Testing whether energies add for a particle on the 4-sphere

(a) A particle on the unit 4-sphere has H = −∇² + V with V = 10 cos²θ − cos⁴θ (ħ²/2m = 1), where θ is the angle from a pole. E₀ is its lowest energy. The ground state has no node, so work among functions of θ alone. Here ∇²ψ = ψ″ + 3ψ′ cot θ, with weight sin³θ. With c = cos θ ∈ [−1, 1], V = 10c² − c⁴. Let e₁ and e₂ be the corresponding energies with V replaced by V₁ = −c⁴ and by V₂ = 10c². Prove or refute the claim E₀ ≥ e₁ + e₂.
(b) As in (a), with V = 10 cos²θ − 2 cos⁴θ (which becomes 10c² − 2c⁴) and V₁ = −2c⁴.

Bounds are rounded outwards (lower ones down, upper ones up). Percentages and bounds on e₁ + e₂ come from the rounded numbers as printed.

(a) Adding the two Hamiltonians counts the kinetic energy twice, so the claim is not automatic. For real W(θ), integrating ‖ψ′ + Wψ‖² by parts gives H = A†A + U, with A = d/dθ + W and U = V + div W − W², where div W = W′ + 3W cot θ. As A†A ≥ 0, H ≥ inf U, and a number lies under U if the difference can be written with no negative term.

For V₁. Take ψ = 1 + c²/6, so that ψ′ = −(c/3) sin θ. Averaging over the normalized measure, ⟨cⁿ⁺²⟩/⟨cⁿ⟩ = (n + 1)/(n + 5) and odd moments vanish, so ⟨c²⟩ = 1/5, ⟨c⁴⟩ = 3/35, ⟨c⁶⟩ = 1/21 and ⟨c⁸⟩ = 1/33. Then
  norm = ⟨c⁴/36 + c²/3 + 1⟩ = 1/420 + 1/15 + 1 = 449/420
  kinetic = ⟨−c⁴/9 + c²/9⟩ = −1/105 + 1/45 = 4/315
  potential = ⟨−c⁸/36 − c⁶/3 − c⁴⟩ = −1/1188 − 1/63 − 3/35 = −4259/41580
and e₁ ≤ (4/315 − 4259/41580)/(449/420) = −3731/44451 < −0.0839.

For V₂. Take ψ = 1 − 2c²/3, so that ψ′ = (4c/3) sin θ. Averaging over the normalized measure, ⟨cⁿ⁺²⟩/⟨cⁿ⟩ = (n + 1)/(n + 5) and odd moments vanish, so ⟨c²⟩ = 1/5, ⟨c⁴⟩ = 3/35 and ⟨c⁶⟩ = 1/21. Then
  norm = ⟨4c⁴/9 − 4c²/3 + 1⟩ = 4/105 − 4/15 + 1 = 27/35
  kinetic = ⟨−16c⁴/9 + 16c²/9⟩ = −16/105 + 16/45 = 64/315
  potential = ⟨40c⁶/9 − 40c⁴/3 + 10c²⟩ = 40/189 − 8/7 + 2 = 202/189
and e₂ ≤ (64/315 + 202/189)/(27/35) = 1202/729 < 1.6489.

For V. With W = (bc³ + ac) sin θ, U = b²c⁸ + (2ab − b²)c⁶ + (a² − 2ab + 7b − 1)c⁴ + (−a² + 5a − 3b + 10)c² − a, and inf U is largest near a = −1.59 and b = −0.188. For W = (−3c³/20 − 8c/5) sin θ,
  div W = −21c⁴/20 − 151c²/20 + 8/5 and W² = −9c⁸/400 − 183c⁶/400 − 52c⁴/25 + 64c²/25
  U = 9c⁸/400 + 183c⁶/400 + 3c⁴/100 − 11c²/100 + 8/5
  U − 151/96 = (c² − 1/3)²(9c⁴/400 + 189c²/400 + 39/160) + 79c⁴/800 ≥ 0
so E₀ ≥ 151/96 > 1.5729.

So e₁ + e₂ ≤ 1.5650 < 1.5729 ≤ E₀, and the claim is true here. Numerically (uncertified) e₁ ≈ −0.08790, e₂ ≈ 1.64390 and E₀ ≈ 1.59688, so the sum is off by 2.6% of the zero-point energy.

(b) For V₁. Take ψ = 1 + c²/4, so that ψ′ = −(c/2) sin θ. Averaging over the normalized measure, ⟨cⁿ⁺²⟩/⟨cⁿ⟩ = (n + 1)/(n + 5) and odd moments vanish, so ⟨c²⟩ = 1/5, ⟨c⁴⟩ = 3/35, ⟨c⁶⟩ = 1/21 and ⟨c⁸⟩ = 1/33. Then
  norm = ⟨c⁴/16 + c²/2 + 1⟩ = 3/560 + 1/10 + 1 = 619/560
  kinetic = ⟨−c⁴/4 + c²/4⟩ = −3/140 + 1/20 = 1/35
  potential = ⟨−c⁸/8 − c⁶ − 2c⁴⟩ = −1/264 − 1/21 − 6/35 = −2059/9240
and e₁ ≤ (1/35 − 2059/9240)/(619/560) = −3590/20427 < −0.175.

For V₂. Take ψ = 1 − 2c²/3, so that ψ′ = (4c/3) sin θ. Averaging over the normalized measure, ⟨cⁿ⁺²⟩/⟨cⁿ⟩ = (n + 1)/(n + 5) and odd moments vanish, so ⟨c²⟩ = 1/5, ⟨c⁴⟩ = 3/35 and ⟨c⁶⟩ = 1/21. Then
  norm = ⟨4c⁴/9 − 4c²/3 + 1⟩ = 4/105 − 4/15 + 1 = 27/35
  kinetic = ⟨−16c⁴/9 + 16c²/9⟩ = −16/105 + 16/45 = 64/315
  potential = ⟨40c⁶/9 − 40c⁴/3 + 10c²⟩ = 40/189 − 8/7 + 2 = 202/189
and e₂ ≤ (64/315 + 202/189)/(27/35) = 1202/729 < 1.649.

For V. With W = ac sin θ, U = (a² − 2)c⁴ + (−a² + 5a + 10)c² − a, and inf U is largest near a = −1.54. For W = −(25c/16) sin θ,
  div W = 25/16 − 125c²/16 and W² = 625c²/256 − 625c⁴/256
  U = 113c⁴/256 − 65c²/256 + 25/16
  U − 1561/1024 = 113c⁴/256 − 65c²/256 + 39/1024 = (325/768)(c² − 3/10)² + 7c⁴/384 ≥ 0
so E₀ ≥ 1561/1024 > 1.524.

So e₁ + e₂ ≤ 1.474 < 1.524 ≤ E₀, and the claim is true here. Numerically (uncertified) e₁ ≈ −0.1804, e₂ ≈ 1.6439 and E₀ ≈ 1.5483, so the sum is off by 5.5% of the zero-point energy.